Pairing of 12 active neutrons in the orbits above ⁹⁰Zr: quasi-spin bounds

Above a frozen core, the model keeps four levels (d5/2, s1/2, d3/2, g7/2) at ε = 0, 1.2, 2, 2.2 MeV, with room for Ω = 3, 1, 2, 4 time-reversed pairs. All 12 neutrons are paired (seniority 0). With p_j pairs in level j, and S₊ = Σ S_j₊ creating a pair in any state,
H = 2.4 p₂ + 4 p₃ + 4.4 p₄ − G S₊S₋, G = 0.6 MeV.
Bound the lowest energy E in this sector.

Bounds are rounded outwards (lower ones down, upper ones up), and the terms that go into them to the safe side. Gaps come from the printed numbers, unless stated otherwise.

The levels are quasi-spins 3/2, 1/2, 1, 2, with S_j₊S_j₋ = p_j(Ω_j − p_j + 1). The Fermi sea p = (3, 1, 2, 0) gives E ≤ 10.4 − 0.6·(3·1 + 1·1 + 2·1) = 6.8. The total quasi-spin is ≤ 5, so its Casimir gives S₊S₋ ≤ 6·5 = 30 and E ≥ 10.4 − 0.6·30 = −7.6. The state φ that attains 30 fills each level to 3/5, and has energy (3/5)·28 − 18 ≤ −1.20.

Pair vibrations (RPA). Close the lowest two levels, with four pairs and energy 2.4. Let b = S_j₋/√Ω_j above and S_j₊/√Ω_j below. Then b†b is at most the number of excitations and [b, b†] ≤ 1, so Bogoliubov's sum of squares for true bosons, if stable, still bounds H from below. Give the bosons the coupling 0.11, and bound the other 0.49 of G by the Casimir. The modes solve
3/z + 1/(z − 2.4) + 2/(4 − z) + 4/(4.4 − z) = 1/0.11.
At z = 3.384 the left side is at most 0.887 + 1.017 + 3.247 + 3.938 < 1/0.11, so this chemical potential is stable, and the roots below that are ≤ 0.374 and 2.638. Their shifts from the closed levels give the zero-point energy, and the two extra pairs count at the chemical potential, so E ≥ 2.4 + 2·3.384 − (0.374 − 0) − (2.638 − 2.4) − 0.49·30 ≥ −6.15.

Schur complement. The state φ draws 6 of 10 places without replacement, so its energy variance is (6·4/9)·[115.2/10 − (28/10)²] ≤ 9.814. Orthogonal to φ the quasi-spin is ≤ 4, so S₊S₋ ≤ 5·4 and H ≥ 10.4 − 0.6·20 = −1.6. The lower root of (−1.2 − E)(−1.6 − E) = 9.814 gives E ≥ −4.54.

Barta. No off-diagonal element of H is positive, so E is at least the least local energy Hψ/ψ of any ψ > 0. With the amplitude Π x_j^p_j on each placement of the 6 pairs, Hψ/ψ = Σ 2ε_j p_j − G[6 + (Σ p_j/x_j)(Σ (Ω_j − p_j) x_j)]. For x = 1, 0.761, 0.57, 0.526, the five lowest of the 20 fillings p and the highest are
(0, 0, 2, 4): 25.6 − 0.6·(6 + 11.1134·3.761) ≥ −3.079
(3, 1, 2, 0): 10.4 − 0.6·(6 + 7.8229·2.104) ≥ −3.076
(3, 1, 0, 2): 11.2 − 0.6·(6 + 8.1164·2.192) ≥ −3.075
(3, 0, 0, 3): 13.2 − 0.6·(6 + 8.70343·2.427) ≥ −3.074
(3, 1, 1, 1): 10.8 − 0.6·(6 + 7.9696·2.148) ≥ −3.072
(1, 1, 2, 2): 19.2 − 0.6·(6 + 9.6252·3.052) ≥ −2.026
So E ≥ −3.079.

Two-level pieces. Write H as a sum of three pieces, each with one step of the spectrum and a share of G, so that E is at least the sum of their minima. With q pairs above level k, a piece is tridiagonal in q, for two quasi-spins that Perron–Frobenius makes maximal.
k | piece | quasi-spins | q | lowest ≥
1 | 2.4 q − 0.3 S₊S₋ | 3/2, 7/2 | 3 to 6 | 0.132
2 | 1.6 q − 0.234 S₊S₋ | 2, 3 | 2 to 6 | −1.926
3 | 0.4 q − 0.066 S₊S₋ | 3, 2 | 0 to 4 | −1.180
Piece 1 has diagonal (1.8, 3.6, 6.6, 10.8) and off-diagonal −0.3·(√48, √60, 6). Shifted by −0.132, its pivots are 1.67, 0.878, 0.318, 0.48 > 0.
Piece 2 has diagonal (−0.076, 0.588, 2.188, 4.724, 8.196) and off-diagonal −0.234·(√48, √72, √60, √24). Shifted by 1.926, its pivots are 1.85, 1.09, 0.508, 0.183, 2.9 > 0.
Piece 3 has diagonal (−0.396, −0.524, −0.388, 0.012, 0.676) and off-diagonal −0.066·(√24, √60, √72, √48). Shifted by 1.180, its pivots are 0.784, 0.523, 0.292, 0.118, 0.079 > 0.
Summing all three, E ≥ −2.974.

The projected BCS state (S₁₊ + 0.7 S₂₊ + 0.53 S₃₊ + 0.49 S₄₊)⁶|0⟩/6! has a squared norm of about 1.57, the t⁶ coefficient of (1 + t)³ (1 + 0.49 t) (1 + 0.2809 t)² (1 + 0.2401 t)⁴. It has ⟨p⟩ ≈ 2.43, 0.664, 1.03, 1.88 and, from unrounded values, Σ 2ε_j⟨p_j⟩ ≤ 13.95619 and ⟨S₊S₋⟩ ≥ 27.77613, so E ≤ 13.95619 − 0.6·27.77613 ≤ −2.7094. Barta's least and greatest local energies Hψ/ψ for a converged ψ > 0 (20 components, 10 ms) give −2.7113 ≤ E ≤ −2.7112, with ⟨p⟩ ≈ 2.44, 0.663, 1.02, 1.88. That upper bound is a gain of 9.5112 MeV on the sea, of which this projected state misses 0.019%.

The column G = 0.6 gives the gap from each lower bound above to −2.7112, as a share of that gain. The other two use their own gains, and retuned, unrounded bounds.
method | G = 0.15 | G = 0.6 | G = 2.4 | time
Casimir | 225% | 51% | 12% | <1 ms
bosons | 94% | 36% | 8.8% | 70 ms
Schur | 228% | 19% | 0.27% | <1 ms
Barta | 17% | 3.9% | 0.30% | 30 ms
two-level pieces | 36% | 2.8% | 0.14% | 0.1 s